Where the heavier nuclei go in HeH₄⁵⁺ as a piece of the triangular lattice

Sites 1–5 are fixed in the xy plane at (0,0), (1,1), (2,0), (3,1) and (5,1), with x in units of 0.8 and y in units of 0.8√3. Arrangement I has He on 1; II has He on 2; III has He on 3; IV has He on 4; V has He on 5. The other sites hold protons. An electron in ℝ³ has H = −½Δ − Σ Zᵢ/rᵢ in atomic units, Zᵢ being the 5 charges and rᵢ its distances to them. How do I, II, III, IV and V rank by the ground energy E, and by E + U with the nuclear repulsion U?

Bounds are rounded outwards (lower ones down, upper ones up). Differences and the percentage come from the printed bounds.

First, each one's point group, its repulsion, and the upper bound from an atomic orbital exp(−Zᵢrᵢ) on the best site:
I (Cs): U = 8/1.6 + 3/√7.68 + 1/3.2 + 2/√17.92 is in [6.867487, 6.867488]. Site 1 feels the potential 2/1.6 + 1/2.77 + 1/4.23 ≈ 1.85, and gives E ≤ −3.83.
II (Cs): U = 9/1.6 + 2/√7.68 + 2/3.2 + 1/√17.92 is in [7.207915, 7.207916]. Site 2 feels the potential 3/1.6 + 1/3.2 ≈ 2.19, and gives E ≤ −4.17.
III (Cs): U = 9/1.6 + 3/√7.68 + 1/3.2 + 1/√17.92 is in [7.256259, 7.256260]. Site 3 feels the potential 3/1.6 + 1/2.77 ≈ 2.24, and gives E ≤ −4.22.
IV (Cs): U = 9/1.6 + 3/√7.68 + 1/3.2 + 1/√17.92 is in [7.256259, 7.256260]. Site 4 feels the potential 3/1.6 + 1/2.77 ≈ 2.24, and gives E ≤ −4.22.
V (Cs): U = 7/1.6 + 3/√7.68 + 2/3.2 + 2/√17.92 is in [6.554987, 6.554988]. Site 5 feels the potential 1/1.6 + 1/2.77 + 1/3.2 + 1/4.23 ≈ 1.53, and gives E ≤ −3.53.

By Lieb's monotonicity theorem, E can't fall if none of the 10 distances shrinks. No matching of equal nuclei does that for any two of I, II, III, IV and V.

Write E = −k²/2. Relative to −½Δ + k²/2, each k/rᵢ has the eigenvalue 1/n on the nth shell of Sturmians (hydrogen orbitals with exponent k) about its site. Raising these to 1/(N+1) past shell N can only strengthen the attraction, and dropping them only weaken it, so finite matrices enclose E (Birman–Schwinger). The table has these enclosures, and how many of the 10 pairs they order.
N | I | II | III | IV | V | by E | by E+U | time
2 | [−5.60, −2.80] | [−5.62, −2.97] | [−5.62, −2.98] | [−5.61, −2.90] | [−5.58, −2.46] | 0 | 0 | 0.1 s
4 | [−4.36, −3.56] | [−4.53, −3.90] | [−4.54, −3.94] | [−4.52, −3.91] | [−4.15, −3.25] | 0 | 0 | 0.2 s
6 | [−4.12, −3.80] | [−4.36, −4.14] | [−4.39, −4.20] | [−4.37, −4.17] | [−3.81, −3.48] | 6 | 0 | 0.3 s
8 | [−4.05, −3.91] | [−4.318, −4.225] | [−4.351, −4.270] | [−4.323, −4.238] | [−3.73, −3.57] | 7 | 0 | 1.0 s
11 | [−4.015, −3.957] | [−4.299, −4.259] | [−4.334, −4.298] | [−4.305, −4.268] | [−3.685, −3.616] | 7 | 4 | 7.8 s

N = 11 leaves open II/III, II/IV, III/IV in E, and I/II, I/V, II/III, II/V, III/IV, III/V in E + U. The ground state is invariant under its point group, and the same shells give a floor ρ under the second invariant level. So an invariant Gaussian trial function with variance σ² has Temple's E ≥ ⟨H⟩ − σ²/(ρ − ⟨H⟩).
I: 410 functions (17 s) give E ≤ ⟨H⟩ ≤ −3.992771 and σ² ≤ 0.000126; with ρ = −3.21, E(I) ≥ −3.992771 − 0.000126/0.782771 ≥ −3.99294.
II: 410 functions (17 s) give E ≤ ⟨H⟩ ≤ −4.283308 and σ² ≤ 0.000155; with ρ = −3.06, E(II) ≥ −4.283308 − 0.000155/1.223308 ≥ −4.28344.
III: 410 functions (17 s) give E ≤ ⟨H⟩ ≤ −4.3198055 and σ² ≤ 0.000126; with ρ = −3.03, E(III) ≥ −4.3198055 − 0.000126/1.2898055 ≥ −4.319904.
IV: 410 functions (19 s) give E ≤ ⟨H⟩ ≤ −4.290381 and σ² ≤ 0.000142; with ρ = −3.2, E(IV) ≥ −4.290381 − 0.000142/1.090381 ≥ −4.29052.
V: 410 functions (18 s) give E ≤ ⟨H⟩ ≤ −3.656890 and σ² ≤ 9.68×10⁻⁵; with ρ = −3.26, E(V) ≥ −3.656890 − 9.68×10⁻⁵/0.39689 ≥ −3.65714.

With the best bounds above, the differences in E are IV − III in [0.02928, 0.02953], II − IV in [0.00694, 0.00722], I − II in [0.29036, 0.29067] and V − I in [0.33563, 0.33605]. So III < IV < II < I < V. The widest enclosure is 0.038% of the least difference between III and V, 0.6626655. The differences in E + U are V − I in [0.02313, 0.02356], II − V in [0.02637, 0.02677], III − II in [0.01174, 0.01198] and IV − III in [0.02928, 0.02953]. So I < V < II < III < IV. I beats V although its nuclei repel more.